Bose–Hubbard model on the simple cubic lattice at fixed chemical potential: moment bootstrap

Each site of the infinite simple cubic lattice holds any number of bosons, n = b†b. A site has 6 neighbours.
H = −Σ_⟨ij⟩ (b_i†b_j + h.c.) + 10 Σ n_i(n_i − 1) − 20 Σ n_i.
Bound e, the lowest energy per site over all particle numbers.

Bounds and proved ranges are rounded outwards (lower ends down, upper ends up). Gaps come from the rounded bounds.

For a first lower bound, dropping (b_i − b_j)†(b_i − b_j) ≥ 0 from every bond leaves 10n(n − 1) − 26n on each site. For n = 0, 1, 2, … this convex function starts 0, −26, −32, −18, 16, so e ≥ −32.

Trial states give the upper bounds −25.05 from a mean-field product with ⟨n⟩ = 1.67 and |⟨b⟩| = 1.08; −25.11 from a product of clusters of 4 sites.

The bootstrap works with the moments of a large periodic lattice's ground state, which stays a ground state when averaged over the space group, complex conjugation and the global phase. Let 1 be a neighbour of site 0, and average over the choices. Then
e = −20⟨n⟩ + 10⟨b†²b²⟩ − 6⟨b₀†b₁⟩.
Minimizing this under constraints that the ground state obeys gives a lower bound. For any operators O, the matrix ⟨O†O′⟩ is positive (positivity), and ⟨[H, O]⟩ = 0 (stationarity). As no O can lower the energy, the matrix G(O, O′) = ½⟨O†[H, O′] + O′†[H, O]⟩ is positive too (stability). For example,
G(b, b) = 20⟨n⟩ − 20⟨b†²b²⟩ + 6⟨b₀†b₁⟩
G(b†, b†) = −20 + 20⟨n⟩ + 20⟨b†²b²⟩ − 6⟨b₀†b₁⟩
G(n, n) = 6⟨b₀†b₁⟩
G(b², b²) = 20⟨b†²b²⟩ − 40⟨b†³b³⟩ + 12⟨b₀†²b₀b₁⟩
G(b†b², b†b²) = −40⟨b†³b³⟩ − 20⟨b†⁴b⁴⟩ + 12⟨b₀†²b₀b₁⟩ + 6⟨b₀†³b₀²b₁⟩
G(b†², b†²) = −40 + 160⟨n⟩ + 220⟨b†²b²⟩ + 40⟨b†³b³⟩ − 24⟨b₀†b₁⟩ − 12⟨b₀†²b₀b₁⟩
G(b, b†b²) = −20⟨b†³b³⟩ + 6⟨b₀†²b₀b₁⟩

The first rung is positivity for the operators 1, b₀², b₀³, and b, b† and n on site 0 and its 6 neighbours. Later rungs add stationarity and stability, which grow with the moments in use, and these groups of operators with their adjoints (not counting any that the first rung has):
hops (12 operators): b_i†b_j, n_j on bonds at site 0
far (36 operators): b within two steps
cubics (62 operators): b_i, n_i b_i, n_i b_j, b_i†b_j² on the hops' bonds
pairs (25 operators): b_i², b_i b_j there
quartics (37 operators): b_i†²b_i², b_i†²b_i b_j, n_i n_j there
integers: ⟨O†(n₀ − m)(n₀ − m − 1)O′⟩ is positive, for m = 0…3 and O of degree 2 or less
Each dual certificate is checked in interval arithmetic. Its residual is controlled by a priori bounds ⟨b†ᵏbᵏ⟩ ≤ 2.3, 3.0, 2.7, 1.5, … for k = 1, 2, …, which follow from G(bᵏ, bᵏ) ≥ 0.

Each row keeps the earlier constraints. Where there was a choice, the first column shows the gap that each candidate would leave, and the best was taken. Gaps to −25.11 are relative to the size of the best trial state's hopping energy, which is 7.07.
gap if added | added | moments | largest matrix | e ≥ | gap | seconds (other candidates excluded)
– | first rung | 9 | 8 | −32.41 | 103% | 0.03
– | stationarity and stability | 15 | 8 | −32.41 | 103% | 0.02
hops 23%, far 103%, cubics 37%, pairs 103%, quartics 62%, integers 97% | hops | 58 | 20 | −26.74 | 23% | 0.05
far 23%, cubics 18%, pairs 19%, quartics 13%, integers 23% | quartics | 138 | 57 | −26.03 | 13% | 0.2
far 13%, cubics 12%, pairs 13%, integers 12% | integers | 138 | 57 | −25.93 | 12% | 0.3
far 12%, cubics 11%, pairs 11% | cubics | 355 | 57 | −25.86 | 11% | 1
far 8.6%, pairs 10% | far | 495 | 57 | −25.72 | 8.6% | 2
– | pairs | 495 | 57 | −25.71 | 8.5% | 3
The last rung has 46 stationarity equations. Its gap is 20% without stability, 18%* without quartics, 13% without hops, 11% without cubics, 10% without far, 9.8% without integers, 8.6% without pairs and 8.6% without stationarity. An asterisk means that the solver stalled short of the optimum, and the entry is the best that was certified with those constraints or some of them.

Some optimal moments of the first and last rungs follow. They are uncertified, and quantities at an optimum use their unrounded values. Extremizing a moment on the last rung, with the energy held below the best trial state's, proves a range for it. A dash marks a first-rung moment that isn't in e.
moment | first rung | last rung | proved range
⟨n⟩ | 1.80 | 1.69 | 1.54 to 1.82
⟨b†²b²⟩ | 1.44 | 1.54 | 1.19 to 1.84
⟨b₀†b₁⟩ | 1.80 | 1.22 | 1.00 to 1.33
⟨n₀n₁⟩ | – | 2.80 | 2.30 to 3.25
⟨b†³b³⟩ | – | 0.45 | 0.24 to 0.65
At the last optimum, G(b, b†b²)² ≤ G(b, b) G(b†b², b†b²) reads 0.348² ≤ 10.3 × 2.89. The density is strictly between 1 and 2, which excludes a Mott insulator of integer filling. In all, −25.71 ≤ e ≤ −25.11. Fitted to the last rung's moments, the operator A ≈ b₀ + 2n₀b₀ − 0.63 Σ_j b_j + 0.18n₀ Σ_j b_j − 0.19 Σ_j n_j b_j has ⟨A†A⟩ = 0.017 before rounding, against 1.7 for its first term alone, so its square is a nearly tight constraint.

With stationarity, stability, hops, quartics and integers added, at other chemical potentials:
coefficient of Σ n | e ≥ | trial state's e | ⟨n⟩
−10 | −11.81 | −11.19 | 0.92 to 1.37
−15 | −18.12 | −17.46 | 1.13 to 1.66
−25 | −35.06 | −34.12 | 1.66 to 2.19
−30 | −45.39 | −44.40 | 1.90 to 2.45